Order of two Bloch levels at Γ in an orthorhombic lattice with space group Pmmn

A particle in the infinite continuum has H = −∇² + V, with

V = −0.2 C₁ + 0.3 C₂ − 0.2 C₃
C₁ = cos z
C₂ = sin x sin z
C₃ = sin x sin y

The coordinates are the phases bᵢ·r of the cell's reciprocal basis, so ∇² = ∂x² + 1.5∂y² + 0.5∂z², with energies in units of ħ²b₁²/2m. Reciprocal vectors G = (h, j, l) have integer entries, and |G|² = h² + 1.5j² + 0.5l².

At Bloch vector k = (0, 0, 0), sector A is even under (x, y, z) → (−x, −y, −z), (x, −y + π, z) and (x + π, y + π, −z). Sector B is even under (−x + π, y, z) and (x, −y + π, z), and odd under (x + π, y + π, −z). Bound their lowest levels, E_A and E_B, and Δ = E_B − E_A.

Bounds are rounded outwards (lower ones down, upper ones up). Percentages, and bounds on Δ for this V, come from the printed numbers.

Term by term V ≥ −(0.2×1 + 0.3×1 + 0.2×1) = −0.7, and subdividing the cell proves V ≥ v = −0.561.

Sector A has symmetrized waves of kinetic energy 0, 0.5, 1.5, …, of which seven are needed.

function | kinetic energy t | mean square
f₁ = 1 | 0 | 1
f₂ = cos z | 0.5 | 1/2
f₃ = sin x sin z | 1.5 | 1/4
f₄ = cos 2z | 2 | 1/2
f₅ = sin x sin y | 2.5 | 1/4
f₆ = sin x sin y cos z | 3 | 1/8
f₇ = sin x sin 2z | 3 | 1/4

C₁f₁ = f₂
C₂f₁ = f₃
C₃f₁ = f₅
Vf₁ = −0.2 f₂ + 0.3 f₃ − 0.2 f₅
C₁f₂ = (1/2) f₁ + (1/2) f₄
C₂f₂ = (1/2) f₇
C₃f₂ = f₆
Vf₂ = −0.1 f₁ − 0.1 f₄ − 0.2 f₆ + 0.15 f₇

So f₁ has energy θ = 0, and squared couplings (after normalization) w₂ = 0.2²/2 = 0.02, w₃ = 0.3²/4 = 0.0225 and w₅ = 0.2²/4 = 0.01. Orthogonal to f₁ and f₂, H ≥ t + v ≥ 1.5 − 0.561 = 0.939. So E = −0.064 is a lower bound if the Schur complement of H − E on f₁ and f₂ is nonnegative. Each other function lowers that by at most the product of its couplings over t + v − E, which leaves [[a, b], [b, c]], with
a = 0.064 − 0.0225/1.003 − 0.01/2.003 ≥ 0.0365
c = 0.282 − 0.005/1.503 − 0.010625/2.503 ≥ 0.2744
b = −0.1
As a > 0 and ac ≥ b², E_A ≥ −0.064. From above, f₁ + u f₂ has energy (−0.2 u + 0.25 u²)/(1 + 0.5 u²), and u = 0.37 gives E_A ≤ −0.037.

Sector B starts at t = 0.5, 1, 1.5, …, of which nine are needed.

function | t | mean square
g₁ = sin z | 0.5 | 1/2
g₂ = sin x | 1 | 1/2
g₃ = sin x cos z | 1.5 | 1/4
g₄ = sin y | 1.5 | 1/2
g₅ = sin 2z | 2 | 1/2
g₆ = sin x sin y sin z | 3 | 1/8
g₇ = sin x cos 2z | 3 | 1/4
g₈ = cos 2x sin z | 4.5 | 1/4
g₉ = cos 2x sin y | 5.5 | 1/4

C₁g₁ = (1/2) g₅
C₂g₁ = (1/2) g₂ − (1/2) g₇
C₃g₁ = g₆
Vg₁ = 0.15 g₂ − 0.1 g₅ − 0.2 g₆ − 0.15 g₇
C₁g₂ = g₃
C₂g₂ = (1/2) g₁ − (1/2) g₈
C₃g₂ = (1/2) g₄ − (1/2) g₉
Vg₂ = 0.15 g₁ − 0.2 g₃ − 0.1 g₄ − 0.15 g₈ + 0.1 g₉

Here θ = 0.5, and w₂ = 0.15² = 0.0225, w₅ = 0.1² = 0.01, w₆ = 0.2²/4 = 0.01 and w₇ = 0.15²/2 = 0.01125. Keeping g₁ and g₂, with E = 0.434 below 1.5 − 0.561:
a = 0.066 − 0.01/1.005 − 0.02125/2.005 ≥ 0.0454
c = 0.566 − 0.03/0.505 − 0.01125/3.505 − 0.005/4.505 ≥ 0.5022
b = 0.15
As a > 0 and ac ≥ b², E_B ≥ 0.434. From above, g₁ + u g₂ has energy (0.5 + 0.3 u + u²)/(1 + u²), and u = −0.28 gives E_B ≤ 0.459.

So far 0.471 ≤ Δ ≤ 0.523, which already puts A lower. Now let P project on a sector's n functions of least kinetic energy, listed above or not. Ritz's upper bound ignores the rest. Schur's lower bound keeps the couplings to them, but lowers V to −0.561 among them. Aronszajn's lowers W = V + 0.561 ≥ 0 to WP(PWP)⁻¹PW, and also bounds the second level, which Temple's inequality needs.

sector | n | Ritz (upper) | Schur | Aronszajn | Temple | (upper − best lower)/splitting | time
A | 1 | 0.00 | −0.19 | −0.17 | −0.51 | 34% | 6 ms
A | 3 | −0.0508 | −0.0565 | −0.0564 | −0.0715 | 1.1% | 4 ms
A | 8 | −0.055394 | −0.055478 | −0.055476 | −0.056013 | 0.016% | 4 ms
A | 18 | −0.0554663 | −0.0554676 | −0.0554676 | −0.0554833 | 0.00026% | 5 ms
B | 1 | 0.50 | 0.30 | 0.33 | 0.05 | 34% | 5 ms
B | 4 | 0.457 | 0.436 | 0.437 | 0.396 | 4.0% | 4 ms
B | 9 | 0.44213 | 0.44158 | 0.44160 | 0.43828 | 0.11% | 6 ms
B | 20 | 0.4416581 | 0.4416512 | 0.4416512 | 0.4415691 | 0.0014% | 5 ms

Hence 0.4971175 ≤ Δ ≤ 0.4971257, and A is lower. Among all the levels at this k (uncertified), E_A is band 1 and E_B is band 2.

First-order perturbation theory gives Δ = 0.5. Second order gives 0 − 0.02/0.5 − 0.0225/1.5 − 0.01/2.5 ≈ −0.0590 for A, which is provably too low, by about 0.71% of |Δ|. For B it gives 0.5 − 0.0225/0.5 − 0.01/1.5 − 0.02125/2.5 ≈ 0.4398, which is provably too low, by about 0.37% of |Δ|.

With λV in place of V, the two unrounded second-order sums predict Δ ≈ 0.5 − 0.001167 λ².

λ | predicted | certified Δ
−1 | 0.499 | [0.497, 0.498]
0.25 | 0.500 | [0.499, 0.500]
0.5 | 0.500 | [0.499, 0.500]
1 | 0.499 | [0.497, 0.498]
2 | 0.495 | [0.478, 0.479]
4 | 0.481 | [0.392, 0.393]